Enclosing the natural occupation numbers of HPP

HPP lies in the yz plane, with z pointing from P to P′ and H on the +y side. It has P–H = 1.44 Å, P–P′ = 2.01 Å and ∠HPP′ = 98°. Ĥ is the Coulomb Hamiltonian of 9 electrons (22 more are frozen) in 8 orbitals: 10a′² 11a′² 12a′² 3a″² 13a′¹ of Hartree–Fock (ROHF) in cc-pVDZ, and the 3 virtual combinations closest to the STO-3G space. Its rounded integrals define a finite-basis problem, not the continuum one. Energies are in mEh, with totals counted from E(ROHF) = −682.016 Eh. The spin-averaged Fock levels are 10a′ −669 (48% on P′), 11a′ −482 (48% on P), 12a′ −393 (58% on P), 3a″ −357 (51% on P), 13a′ −156 (94% on P′), 4a″ 108 (51% on P′), 14a′ 382 (55% on P) and 15a′ 432 (51% on P). Percentages are uncertified weights of orbitals on atoms and, below, of vectors in excitations i → a of the ROHF determinant (only the largest are listed).

ψ is the lowest of 1204 ²A′ states (in Cs), and n₁ ≥ … ≥ n₈ are the eigenvalues of its spin-summed one-electron density matrix. Given sharp floors L under its energy and β under the next level, bound them from the energies E and occupations of trial states φ: configuration interaction truncated by excitation rank. Bounds are rounded outwards. Widths are taken from the printed bounds; other table entries, intermediate steps and diagnostics use unrounded values.

As an exception, sums of occupations come from their rounded bounds. The margin (±) from Weyl's inequality is rounded up.

The second ²A′ level (86% 12a′ → 13a′), rounded down, is β = 55. A verified Cholesky factorization of Ĥ − β plus a rank-one term proves that only ψ lies below it (this step needs the whole matrix, and is not timed below). A converged Temple bound gives L ≈ −62.179. By Eckart, the angle between φ and ψ has sin²θ ≤ (E − L)/(β − L). Half of any orbital's occupation is a probability, sin²α, and no measurement separates two states by more than their angle, so α moves by at most θ. By min–max this holds for each n_k.

CISD lies 3.1779 above L, so θ ≤ arcsin √(3.1779/117.179) ≈ 0.1655. Its n₆ = 0.0739 has α = 0.1935, so ψ's lies between 2 sin²(0.1935 − θ) and 2 sin²(0.1935 + θ), in [0.001, 0.247]. Its n₄ = 1.9319 has α = 1.3853, so ψ's lies between 2 sin²(1.3853 − θ) and 2 sin²(1.3853 + θ), in [1.763, 2]. Weyl's inequality with the trace distance gives only n₆ = 0.0739 ± 0.330, which does not even prove it positive. The last column divides by the uncertified true n₆ = 0.0843.
φ | dimension | ms to find φ | E − L | θ ≤ | true θ (uncertified) | n₄ of φ | of ψ | n₆ of φ | of ψ | width/n₆
ROHF | 1 | <0.1 | 62.2 | 0.817 | 0.28 | 2 | [0.938, 2] | 0 | [0, 1.062] | 13
CIS | 20 | 0.2 | 60.2 | 0.799 | 0.27 | 1.9920 | [0.846, 2] | 0.0080 | [0, 1.154] | 14
CISD | 148 | 1 | 3.18 | 0.166 | 0.048 | 1.9319 | [1.763, 2] | 0.0739 | [0.001, 0.247] | 2.9
CISDT | 504 | 13 | 2.18 | 0.137 | 0.038 | 1.9298 | [1.795, 1.995] | 0.0767 | [0.007, 0.215] | 2.5
CISDTQ | 936 | 77 | 0.0563 | 0.0220 | 0.0050 | 1.9228 | [1.904, 1.939] | 0.0841 | [0.067, 0.103] | 0.43
CISDTQ5 | 1154 | 140 | 0.0155 | 0.0116 | 0.0024 | 1.9226 | [1.913, 1.932] | 0.0842 | [0.075, 0.094] | 0.23
CISDTQ56 | 1201 | 160 | 3.28×10⁻⁵ | 0.000529 | 0.00010 | 1.9225 | [1.92213, 1.92296] | 0.0843 | [0.08386, 0.08472] | 0.010

With CISDTQ56's θ ≤ 0.000529:
occupation | φ's natural orbital | in φ | α | in ψ
n₁ | 83% 10a′ | 1.99003 | 1.50014 | [1.98988, 1.99018]
n₂ | 95% 12a′ | 1.97678 | 1.46284 | [1.97655, 1.97701]
n₃ | 80% 11a′ | 1.97235 | 1.45293 | [1.97209, 1.97260]
n₄ | 100% 3a″ | 1.92255 | 1.37271 | [1.92213, 1.92296]
n₅ | 100% 13a′ | 1.00640 | 0.78860 | [1.0053, 1.0075]
n₆ | 100% 4a″ | 0.08429 | 0.20676 | [0.08386, 0.08472]
n₇ | 96% 14a′ | 0.02725 | 0.11700 | [0.02700, 0.02750]
n₈ | 96% 15a′ | 0.02035 | 0.10104 | [0.02013, 0.02057]

The weak occupations, from n₆ on, add up to [0.1309, 0.1328], while 9 less the others gives [0.1297, 0.1341]. Between 0.02 and 1.98, a common rule for choosing active orbitals, lie n₂ to n₈, and provably no others. Lowering L by 0.1 would widen n₆ to [0.062, 0.110], by 1 to [0.026, 0.174] and by 10 to [0, 0.445].

Varying P–H, with new orbitals, CISDTQ56 gives:
P–H | E − L | β − L | θ ≤ | n₄ of φ | of ψ | n₆ of φ | of ψ
1.44 Å | 3.28×10⁻⁵ | 117 | 0.000529 | 1.9225 (3a″) | [1.92213, 1.92296] | 0.0843 (4a″) | [0.08386, 0.08472]
1.70 Å | 6.17×10⁻⁵ | 115 | 0.000733 | 1.9218 (3a″) | [1.9212, 1.9225] | 0.0851 (4a″) | [0.0845, 0.0858]
1.90 Å | 9.81×10⁻⁵ | 113 | 0.000933 | 1.9210 (3a″) | [1.9202, 1.9218] | 0.0861 (4a″) | [0.0852, 0.0869]